Bounds on the lowest ²A₁ and ⁴B₂ levels of three electrons on charges 1, 1, 1/2 and 1 (60° rhombus, R = 2 bohr)

Three electrons move in the continuum around fixed point charges: X(1), X(2), X(3) and X(4) go round a rhombus of side R, whose angle at X(1) is 60°, where R = 2. In atomic units Ĥ = h₁ + h₂ + h₃ + 1/r₁₂ + 1/r₁₃ + 1/r₂₃, with h = −∇²/2 − 1/r_X(1) − 1/r_X(2) − (1/2)/r_X(3) − 1/r_X(4). Energies omit the Coulomb energy among the centres, 2·(1/2)/2 + 3·1/2 + (1/2)/3.464 ≈ 2.144. The point group is C2v, with X(1) at (0, 0, 1.48), X(2) at (0, 1.00, −0.25), X(3) at (0, 0, −1.98) and X(4) at (0, −1.00, −0.25). In each of the sectors ²A₁ (totally symmetric) and ⁴B₂ (transforming like y), the levels are E₀ ≤ E₁ ≤ …, with each multiplet counted once. Enclose E₀.

Bounds are rounded outwards (lower ones and ρ down, upper ones up). Percentage gaps come from the printed numbers.

The simplest bound unites the centres. With the hydrogen-like g_A = −∇²/2 − 3.5/r_A, h = (2/7)g_X(1) + (2/7)g_X(2) + (1/7)g_X(3) + (2/7)g_X(4), so dropping the repulsion and filling each g's shells gives at least −13.78125 for doublets (1s² 2s) and −9.1875 for quartets (1s 2s 2p). The states of h below −0.3 are counted by the eigenvalues above 1 of its Birman–Schwinger kernel. Expanding that in 1540 Sturmians, with a bound on the rest, shows that eigenvalue number 30 is at most 0.966, so there are only 29: 12×a₁ + 7×b₂ + 7×b₁ + 3×a₂. Gaussian orbitals |i⟩ approximate those, and 5×a₁ + 2×b₂ + b₁ + a₂ more allow for correlation. Bounds on their residuals prove h ≥ Σ eᵢ|i⟩⟨i| − 0.3(1 − P), where P projects on all 38. These are the main ones used below, with their radius about the centre of charge, their mean inverse distance from each kind of centre (which shows where they sit) and their e:

orbital | √⟨r²⟩ | ⟨1/r_X(1)⟩ | ⟨1/r_X(2)⟩ | ⟨1/r_X(3)⟩ | e
1a₁ | 1.44 | 0.71 | 0.83 | 0.48 | −1.9466
2a₁ | 2.03 | 0.90 | 0.55 | 0.52 | −1.3490
1b₂ | 1.88 | 0.47 | 0.83 | 0.44 | −1.3288
1b₁ | 2.42 | 0.44 | 0.47 | 0.38 | −1.0008
3a₁ | 3.0 | 0.41 | 0.46 | 0.61 | −0.8803
4a₁ | 3.3 | 0.41 | 0.39 | 0.37 | −0.7593
2b₂ | 3.3 | 0.40 | 0.38 | 0.33 | −0.6887
1a₂ | 3.6 | 0.30 | 0.34 | 0.28 | −0.6141

Without repulsion a configuration has its bare energy, the sum of its e. Bazley's projection restores part of the repulsion: by Cauchy–Schwarz, 1/r₁₂ is at least the operator that is (Q r₁₂ Q)⁻¹ on a set Q of orbital pairs and 0 elsewhere. One use of it is to split Ĥ into pairs, as half the sum of hᵢ + hⱼ + 2/rᵢⱼ. Each term is then above −2.511 (³A₁) as a triplet and −2.794 (¹A₁) as a singlet. That gives (3/4)(−2.511 − 2.794) ≥ −3.979 for doublets, which have on average 3/2 pairs of each kind, and (3/2)(−2.511) ≥ −3.767 for quartets, whose three pairs are all triplets. With the three projected repulsions kept together, a state with an electron outside P is only known to lie above the other two electrons' bound plus that electron's −0.3. That is a ceiling on the bounds, at −3.298 − 0.3 = −3.598 for doublets and −2.886 − 0.3 = −3.186 for quartets. With all pairs in Q, the sectors with the lowest bounds are:

sector | lowest configuration | bare | configurations | E₀ ≥
²A₁ | (1a₁)² 2a₁ | −1.9466 − 1.9466 − 1.3490 = −5.2422 | 4945 | −3.790
²B₂ | (1a₁)² 1b₂ | −1.9466 − 1.9466 − 1.3288 = −5.2220 | 4649 | −3.739
²B₁ | (1a₁)² 1b₁ | −1.9466 − 1.9466 − 1.0008 = −4.8940 | 4480 | ceiling
²A₂ | (1a₁)² 1a₂ | −1.9466 − 1.9466 − 0.6141 = −4.5073 | 4204 | ceiling
⁴B₂ | 1a₁ 2a₁ 1b₂ | −1.9466 − 1.3490 − 1.3288 = −4.6244 | 2158 | −3.421
⁴B₁ | 1a₁ 2a₁ 1b₁ | −1.9466 − 1.3490 − 1.0008 = −4.2964 | 2092 | −3.191
⁴A₂ | 1a₁ 1b₂ 1b₁ | −1.9466 − 1.3288 − 1.0008 = −4.2762 | 2028 | ceiling
⁴A₁ | 1a₁ 2a₁ 3a₁ | −1.9466 − 1.3490 − 0.8803 = −4.1759 | 2158 | ceiling

The next bare energies in ²A₁ are (1a₁)² 3a₁ at −4.7735, (1a₁)² 4a₁ at −4.6525 and 1a₁ (2a₁)² at −4.6446. The next bare energies in ⁴B₂ are 1a₁ 1b₂ 3a₁ at −4.1557, 1a₁ 1b₂ 4a₁ at −4.0347 and 1a₁ 2a₁ 2b₂ at −3.9843. With Q limited to pairs of the lowest orbitals (53 s in all), the ceiling and the first two levels' bounds are:

orbitals | ²A₁ ceiling | E₀ ≥ | E₁ ≥ | ⁴B₂ ceiling | E₀ ≥ | E₁ ≥
2 | −3.649 | −4.605 | −4.229 | −3.576 | −4.244 | −4.156
3 | −3.639 | −4.219 | −4.098 | −3.248 | −3.762 | −3.641
4 | −3.636 | −4.217 | −4.096 | −3.215 | −3.762 | −3.641
6 | −3.624 | −3.940 | −3.918 | −3.205 | −3.594 | −3.513
9 | −3.623 | −3.918 | −3.830 | −3.203 | −3.511 | −3.467
13 | −3.620 | −3.827 | −3.774 | −3.199 | −3.449 | −3.322
29 | −3.615 | −3.819 | ceiling | −3.196 | −3.443 | ceiling
33 | −3.604 | −3.805 | ceiling | −3.192 | −3.431 | ceiling
38 | −3.598 | −3.790 | ceiling | −3.186 | −3.421 | ceiling

For a normalized ψ of K symmetrized correlated Gaussians, λ = ⟨Ĥ⟩ is an upper bound and r = (Ĥ − λ)ψ is the residual. If λ < ρ ≤ E₁, then (Ĥ − E₀)(Ĥ − ρ) ≥ 0, which gives Temple's E₀ ≥ λ − ‖r‖²/(ρ − λ). Even with half its kinetic energy, h is certified to stay above −2.5. So with T the electrons' kinetic energy and any s > 0, Ĥ + c ≥ (T + s)/2 for c = 7.5 + s/2. Dividing the product by Ĥ + c discounts the residual's short wavelengths, and gives the weighted bound E₀ ≥ λ − μ(ρ + c)/(ρ − λ) for a certified μ ≥ 2⟨r|(T + s)⁻¹|r⟩. Both norms are rounded up far enough to cover the rounding of λ.

²A₁ has ρ = −3.598, s = 2 and c = 8.5:

K | λ | ‖r‖² | μ | Temple's bound | weighted bound | seconds
2 | −3.593 | 1.23 | 0.207 | no bound | no bound | 0.3
4 | −3.656 | 1.12 | 0.138 | −23.0 | −15.320 | 0.5
8 | −3.702 | 0.939 | 0.0837 | −12.74 | −7.648 | 1.2
16 | −3.736 | 0.642 | 0.0322 | −8.39 | −4.880 | 3.3
32 | −3.748 | 0.434 | 0.0143 | −6.65 | −4.216 | 9.7
64 | −3.754 | 0.249 | 0.00496 | −5.36 | −3.910 | 31
128 | −3.7562 | 0.137 | 0.00138 | −4.623 | −3.7990 | 110

In the last row ρ − λ = 0.1582, so the weighted bound subtracts 0.00138·4.902/0.1582 ≤ 0.0428.

⁴B₂ has ρ = −3.186, s = 2 and c = 8.5:

K | λ | ‖r‖² | μ | Temple's bound | weighted bound | seconds
2 | −3.256 | 1.11 | 0.165 | −19.2 | −15.782 | 0.3
4 | −3.337 | 0.991 | 0.0937 | −9.90 | −6.635 | 0.6
8 | −3.371 | 0.723 | 0.0525 | −7.28 | −4.880 | 1.2
16 | −3.391 | 0.574 | 0.0239 | −6.20 | −4.011 | 3.8
32 | −3.401 | 0.379 | 0.00858 | −5.17 | −3.614 | 10
64 | −3.4043 | 0.186 | 0.00276 | −4.257 | −3.4715 | 31
128 | −3.4053 | 0.122 | 0.000779 | −3.962 | −3.4242 | 120

In the last row ρ − λ = 0.2193, so the weighted bound subtracts 0.000779·5.314/0.2193 ≤ 0.0189.

Here are the lower bounds together. In brackets is each one's gap to the best upper bound, relative to the ionization energy (the ion's ground energy, from a separate trial function, less this level's upper bound: −3.277 + 3.756 = 0.479 for ²A₁) and the mean electron repulsion (1.113 for ⁴B₂).

method | ²A₁ | ⁴B₂
united centres | −13.782 (2093%) | −9.188 (520%)
bare | −5.2422 (310%) | −4.6244 (110%)
pairs | −3.979 (47%) | −3.767 (32%)
Bazley, 38 orbitals | −3.790 (7.1%) | −3.421 (1.4%)
Temple | −4.623 (181%) | −3.962 (50%)
weighted | −3.7990 (8.9%) | −3.4242 (1.7%)
E₀ ∈ | [−3.790, −3.7562] | [−3.421, −3.4053]

⁴B₂ − ²A₁ is in [0.3352, 0.3847], and the first row whose bound on ⁴B₂ proves that order is "Bazley, 38 orbitals". Adding at most 2.145 for the centres puts ²A₁ below −1.611, at least 0.111 below separated centres with one 1s electron on a charge 1, one 1s electron on another charge 1 and one 1s electron on another charge 1 (−1/2 − 1/2 − 1/2 = −1.5), which is not the only way to break up. Adding at least 2.144 for the centres puts ⁴B₂ above −1.277, at least 0.223 above separated centres with one 1s electron on a charge 1, one 1s electron on another charge 1 and one 1s electron on another charge 1. The lowest doublet is ²A₁, as the same methods give ²B₂ ≥ −3.739 and at least −3.598 in every other sector. The lowest quartet is ⁴B₂, as the same methods give ⁴B₁ ≥ −3.191 and at least −3.186 in every other sector. The last trial functions have these means, which are not bounds (Σ runs over the electrons or their pairs, and equivalent centres are averaged):

state | kinetic energy | r₁₂ | Σ1/rᵢⱼ | Σ1/r_X(1) | Σ1/r_X(2) | Σ1/r_X(3)
²A₁ | 1.650 | 2.85 | 1.298 | 2.015 | 1.973 | 1.487
⁴B₂ | 1.997 | 3.09 | 1.113 | 1.894 | 1.962 | 1.395